The size of the ground state of a potential that changes its power, from energies alone

In the continuum in three dimensions, H = −∇² + V(r) (ħ = 1, mass ½), with V(r) = 4√(1 + r⁴). Without its wavefunction, bound the ground state's kinetic energy ⟨T⟩, ⟨r²⟩, ⟨1/r⟩, the density at the origin, and the polarizability α, defined by the second-order shift −½αF² under a potential Fz. Each gap is relative to the middle of its interval.

Bounds are rounded outwards (lower ones down, upper ones up), and the least transition energy Δ is rounded down. Gaps and other percentages come from the printed numbers.

Validated node counts give 8.212917 < E < 8.212918 for the ground state, and put the lowest p level above 11.615162. So every dipole transition costs at least Δ = 3.40224. The Thomas–Reiche–Kuhn sum Σ(Eₙ − E)|⟨n|z|0⟩|² = 1 then gives ⟨r²⟩ ≤ 3/Δ ≤ 0.88178 and ⟨T⟩ ≥ 3Δ/4 ≥ 2.5516 (Bertlmann–Martin).

For any f, the ground-state energy E(δ) of H + δf is concave in δ, with slope ⟨f⟩ at 0. So ⟨f⟩ lies between (E(δ) − E)/δ and (E − E(−δ))/δ, which need only lower bounds on E(±δ) and the upper bound on E. A numerical wavefunction was used to choose the size of δ, but any δ gives valid bounds.

For f = T, which changes the mass:
δ | E(δ) above | lower | E(−δ) above | upper | gap
0.1 | 8.4641 | 2.51 | 7.9508 | 2.63 | 4.7%
0.02 | 8.263980 | 2.553 | 8.161419 | 2.575 | 0.86%
0.004 | 8.223164 | 2.5615 | 8.202652 | 2.5665 | 0.20%

For f = r²:
δ | E(δ) above | lower | E(−δ) above | upper | gap
0.5 | 8.63809 | 0.850 | 7.75537 | 0.916 | 7.5%
0.1 | 8.30033 | 0.874 | 8.12421 | 0.888 | 1.6%
0.02 | 8.230502 | 0.8792 | 8.195280 | 0.8819 | 0.31%

For f = 1/r:
δ | E(δ) above | lower | E(−δ) above | upper | gap
0.2 | 8.49975 | 1.434 | 7.92046 | 1.463 | 2.0%
0.04 | 8.270725 | 1.4451 | 8.154884 | 1.4509 | 0.40%
0.008 | 8.224496 | 1.4472 | 8.201328 | 1.4488 | 0.11%

For f = V′ = 8r³/√(1 + r⁴):
δ | E(δ) above | lower | E(−δ) above | upper | gap
0.05 | 8.43587 | 4.45 | 7.98228 | 4.62 | 3.7%
0.01 | 8.258107 | 4.518 | 8.167419 | 4.550 | 0.71%
0.002 | 8.221979 | 4.5305 | 8.203842 | 4.5380 | 0.17%

From ⟨T⟩ ≤ 2.5665, Heisenberg's inequality gives ⟨r²⟩ ≥ 2.25/⟨T⟩ ≥ 0.87668, and its Coulomb version gives ⟨1/r⟩ ≤ √⟨T⟩ ≤ 1.6021. The first is exact for a Gaussian and the second for an exponential. At the uncertified true values, ⟨T⟩ ≈ 2.5639, ⟨r²⟩ ≈ 0.88053 and ⟨1/r⟩ ≈ 1.4480, these two inequalities miss by 0.34% and 11%, while the sum rule misses ⟨r²⟩ by 0.14% and ⟨T⟩ by 0.48%.

Altogether 0.8792 ≤ ⟨r²⟩ ≤ 0.88178. Since α = 2Σ|⟨n|z|0⟩|²/(Eₙ − E), Cauchy–Schwarz with the sum rule gives α ≥ ⟨r²⟩²/4.5 ≥ 0.1717 (Kirkwood), and replacing each denominator by Δ gives α ≤ 2⟨r²⟩/(3Δ) ≤ 0.1728. By Schwinger's identity, |ψ(0)|² = ⟨V′⟩/(4π) is between 0.36052 and 0.36113.

The same steps for other parameters, each with its own small δ:
- V = 0.5√(1 + r⁴) has Δ = 1.3471 and 1.010 ≤ ⟨T⟩ ≤ 1.013, so 2.221 ≤ ⟨r²⟩ ≤ 2.228, which miss the uncertified 2.2263 by 0.24% and 0.076%. Concavity gives ⟨r²⟩ ≥ 2.223, so 1.09 ≤ α ≤ 1.11.
- V = 30√(1 + r⁴) has Δ = 7.5612 and 5.670 ≤ ⟨T⟩ ≤ 5.742, so 0.3918 ≤ ⟨r²⟩ ≤ 0.3968, which miss the uncertified 0.39544 by 0.92% and 0.34%. Concavity gives ⟨r²⟩ ≥ 0.3950, so 0.0346 ≤ α ≤ 0.0350.